Casimir inequalities for a spin-½ Heisenberg strip with two sites and one square per cell

Each cell n ∈ ℤ has spins aₙ and bₙ of length ½ (ħ = 1), and

H = Σₙ [aₙ·bₙ + bₙ·aₙ₊₂ + 2 aₙ·aₙ₊₁].

Bound the ground-state energy per cell, e, in exact rationals by adding angular momenta.

Bounds and percentage ranges are rounded outwards (lower ends down, upper ends up), but a fraction's decimal after ≈ is rounded to the nearest. The gap and percentages come from the printed bounds.

Averaged over n, let x = ⟨aₙ·bₙ + bₙ·aₙ₊₂⟩/2 and y = ⟨aₙ·aₙ₊₁⟩, so that e = 2x + 2y. A block here is two groups of spins, with one coupling inside each and one between them. The pairs in a group of total length A add up to [A(A + 1) − Σs(s + 1)]/2, and groups of lengths A ≥ B have a scalar product in [−B(A + 1), AB]. A block's lowest level, averaged over its images under the lattice's symmetries, is a linear inequality on the means, and a linear program combines these.

Single bonds give x ≥ −3/4 and y ≥ −3/4, so e ≥ −3/2 − 3/2 = −3.

Blocks of three spins:
- a₁·(b₁ + a₂) ≥ −½×(1 + 1), so x + y ≥ −1 (the last optimum had −3/2).
Then e = 2(x + y) ≥ −2. An optimal point is x = −1/2, y = −1/2.

Blocks of four spins:
- a₂·(a₁ + b₂ + a₃) ≥ −½×(3/2 + 1), so x + 2y ≥ −5/4 (was −3/2).
- a₃·(b₁ + a₂ + b₃) ≥ −½×(3/2 + 1), so 2x + y ≥ −5/4 (was −3/2).
Then e = (2/3)(x + 2y) + (2/3)(2x + y) ≥ −5/6 − 5/6 = −5/3 ≈ −1.6667. An optimal point is x = −5/12, y = −5/12.

Blocks of five spins:
- a₃·(b₁ + a₂ + b₃ + a₄) ≥ −½×(2 + 1), so x + y ≥ −3/4 (was −5/6).
Then e = 2(x + y) ≥ −3/2 = −1.5. An optimal point is x = −1/2, y = −1/4. Such blocks of six gain nothing in x and y alone.

All two-group blocks of up to six among seven consecutive spins (ordered a₁, b₁, a₂, …), with 10 unknowns, stay at −3/2.

From above, take products of blocks in which two groups at full length are coupled to their least total spin. The projection theorem gives the moments, and a bond between blocks has their product. Periods of 1, 2, 3 and 4 cells were searched.
- Single spins, repeated every two cells: point a₁, b₂ up and b₁, a₂ down. Then x = −1/4 and y = −1/4, so e ≤ −1.
- Pairs: nothing lower was found.
- Up to five spins, repeated every four cells: couple b₁ + a₂ + b₃ + a₄ (spin 2) with a₃ to total spin 3/2, pointing down, so that, for example, ⟨b₁·a₃⟩ = −3/8, ⟨bᶻ₁⟩ = −9/20 and ⟨aᶻ₃⟩ = 3/10; point a₁, b₂, b₄ up. Then x = (−6×9/40 − 2×3/8)/8 = −21/80 and y = (−2×9/40 − 2×3/8)/4 = −3/10, so e ≤ −9/8 = −1.125.

Numerically, weighted clusters of 13 spins certify e ≥ −1.449 (3 s for the best cluster tried), and a matrix-product state of bond dimension 32 certifies e ≤ −1.418 (1 s). The gap between the rational bounds −3/2 and −9/8 is 0.375, about 26% of |e| ≈ 1.418. By the numerical bounds, the rational lower bound's own error is 13 to 22% of that gap.

The matrix-product state has x = −0.351 and y = −0.358 (uncertified).

With coupling J on the y bonds, e = 2x + Jy. Other blocks then matter too:
- b₁·(a₁ + a₃) ≥ −½×(1 + 1), so x ≥ −1/2.

J | optimal x, y | e ≥
0 to 2 | −1/2, −1/4 | −1 − (1/4)J
2 to 4 | −1/4, −1/2 | −1/2 − (1/2)J